Ground-state bootstrap of two coupled Kerr oscillators with two- and three-photon driving

Bosonic modes a and b have, with no cut-off on the number of quanta,
  H = a†²a² + a†a + 0.5(a†³ + a³) + 2b†²b² + 2b†b + 0.5(b†² + b²) − (a†b + b†a).
Bound its lowest eigenvalue E₀ on both sides.

Bounds, including derived ones, are rounded outwards (lower ones down, upper ones up). Widths and growth factors come from the printed numbers.

Means are taken in a ground state, averaged over complex conjugation, so they are real. The equations of motion are
  [a, H] = 2a†a² + 1.5a†² + a − b
  [b, H] = 4b†b² − a + b† + 2b
Stationarity, ⟨[O, H]⟩ = 0, gives
  O = a: 2⟨a†a²⟩ + 1.5⟨a²⟩ + ⟨a⟩ − ⟨b⟩ = 0
  O = b: 4⟨b†b²⟩ − ⟨a⟩ + 3⟨b⟩ = 0
  O = a²: 4⟨a†a³⟩ + 3⟨a†a²⟩ + 4⟨a²⟩ − 2⟨ab⟩ + 3⟨a⟩ = 0
  O = a†b: −2⟨a†b†a²⟩ + 4⟨b†²ab⟩ − 1.5⟨a²b⟩ − ⟨a†a⟩ + ⟨ab⟩ + ⟨b†a⟩ + ⟨b†b⟩ = 0
  O = ab: 2⟨a†a²b⟩ + 4⟨b†ab²⟩ + 1.5⟨b†a²⟩ − ⟨a²⟩ + 3⟨ab⟩ + ⟨b†a⟩ − ⟨b²⟩ = 0
No operator lowers the ground energy, so ⟨O†[H, O]⟩ ≥ 0:
  O = a: −2⟨a†²a²⟩ − 1.5⟨a³⟩ − ⟨a†a⟩ + ⟨b†a⟩ ≥ 0
  O = a†: 2⟨a†²a²⟩ + 1.5⟨a³⟩ + 5⟨a†a⟩ − ⟨b†a⟩ + 1 ≥ 0
  O = b: −4⟨b†²b²⟩ + ⟨b†a⟩ − ⟨b²⟩ − 2⟨b†b⟩ ≥ 0
  O = b†: 4⟨b†²b²⟩ − ⟨b†a⟩ + ⟨b²⟩ + 10⟨b†b⟩ + 2 ≥ 0
  O = a†a: −4.5⟨a³⟩ + ⟨b†a⟩ ≥ 0
  O = a†b: 2⟨a†²b†a²b⟩ − 4⟨a†b†²ab²⟩ + 1.5⟨b†a³b⟩ + ⟨a†b†a²⟩ − ⟨a†ab²⟩ + 3⟨a†b†ab⟩ − ⟨b†²ab⟩ − 4⟨b†²b²⟩ + ⟨b†a⟩ − ⟨b²⟩ − ⟨b†b⟩ ≥ 0

For a short certificate, H equals −0.33 + v†Gv, where the positive pivots of G's Gaussian elimination show that it is a sum of squares:
  v = (b², a², b, a, b†, a†, 1), G = [2, 0, 0, 0, 0, 0, 0.295; 0, 1, 0, 0, 0, 0.5, 0.031; 0, 0, 1.9766, −1.01, 0.205, 0.088, 0.001; 0, 0, −1.01, 0.745, −0.088, −0.031, −0.0146; 0, 0, 0.205, −0.088, 0.0234, 0.01, −0.001; 0, 0.5, 0.088, −0.031, 0.01, 0.255, 0.0146; 0.295, 0.031, 0.001, −0.0146, −0.001, 0.0146, 0.0516], pivots ≈ 2.0, 1.0, 2.0, 0.23, 9.1×10⁻⁴, 2.1×10⁻⁴, 0.0062
So E₀ ≥ −0.33.

By themselves, squares O†O with O above degree 2 add nothing, since their leading terms can't cancel. They count in the rows that impose both ⟨O†O⟩ ≥ 0 and ⟨O†[H, O]⟩ ≥ 0. The table has the least and greatest ⟨H⟩ that the constraints allow, for all O up to a degree, from exactly checked semidefinite duals. The width between them is relative to 0.267, the best upper bound's gain over the best coherent state, whose energy is about −0.00023.

constraints | free moments | lower | upper | width | seconds
squares only | 37 | −0.2707 | none | — | 0.05
both, degree 2 | 55 | −0.2707 | −0.181 | 0.34 | 0.1
both, degree 3 | 129 | −0.26763 | −0.255 | 0.047 | 2
both, degree 4 | 241 | −0.267351048 | −0.2673437 | 2.8×10⁻⁵ | 26

A trial state with 30 oscillator states a mode gives E₀ ≤ −0.267351038. With constraints left out at degree 3, each bound's distance from the opposite end of the best interval, [−0.267351048, −0.267351038], grows by the factor in brackets:

restriction | lower | upper
O above degree 2 only annihilates | −0.2700 (×9.5) | −0.199 (×5.5)
O above degree 2 has at most one creation operator | −0.2689 (×5.6) | −0.207 (×4.9)
no O above degree 2 mixes modes | −0.2691 (×6.3) | −0.194 (×5.9)
⟨O†[H, O]⟩ ≥ 0 only to degree 2, stationarity kept | −0.2684 (×3.8) | −0.217 (×4.1)
⟨O†O⟩ only to degree 2 | −0.2707 (×12) | −0.195 (×5.9)

With ⟨H⟩ at most the trial state's energy, the constraints bound other means, beside uncertified values.

mean of | certified at degree 3 | an optimum with squares only
a†a | [0.0937, 0.0972] | 0.092
b†b | [0.0294, 0.0305] | 0.029
a†²a² | [0.1836, 0.1865] | 0.19
a† + a | [0.103, 0.117] | 0.11
a†² + a² | [−0.1309, −0.1234] | −0.13
a†b + b†a | [0.0641, 0.0681] | 0.063
a†b† + ab | [−0.1564, −0.1537] | −0.16
a†b†ab | [0.01537, 0.01576] | 0.028

The best coherent state, rounded to a = 0.1 − 0.2i and b = −0.2i, gives E₀ ≤ 0.005. On the Fock states |0, 0⟩, |0, 2⟩, |1, 1⟩, |2, 1⟩, |3, 0⟩,
  H = [0, 0.5√2, 0, 0, 0.5√6; 0.5√2, 8, −√2, 0, 0; 0, −√2, 3, 0, 0; 0, 0, 0, 6, −√3; 0.5√6, 0, 0, −√3, 9],
and the vector (1, −0.09, −0.04, −0.04, −0.14) gives E₀ ≤ −0.236. The ratio ⟨a†²a²⟩/⟨a†a⟩² is in [19.4, 21.3], so the quanta are bunched. The covariance of a†a and b†b is positive, in [0.01240, 0.01301].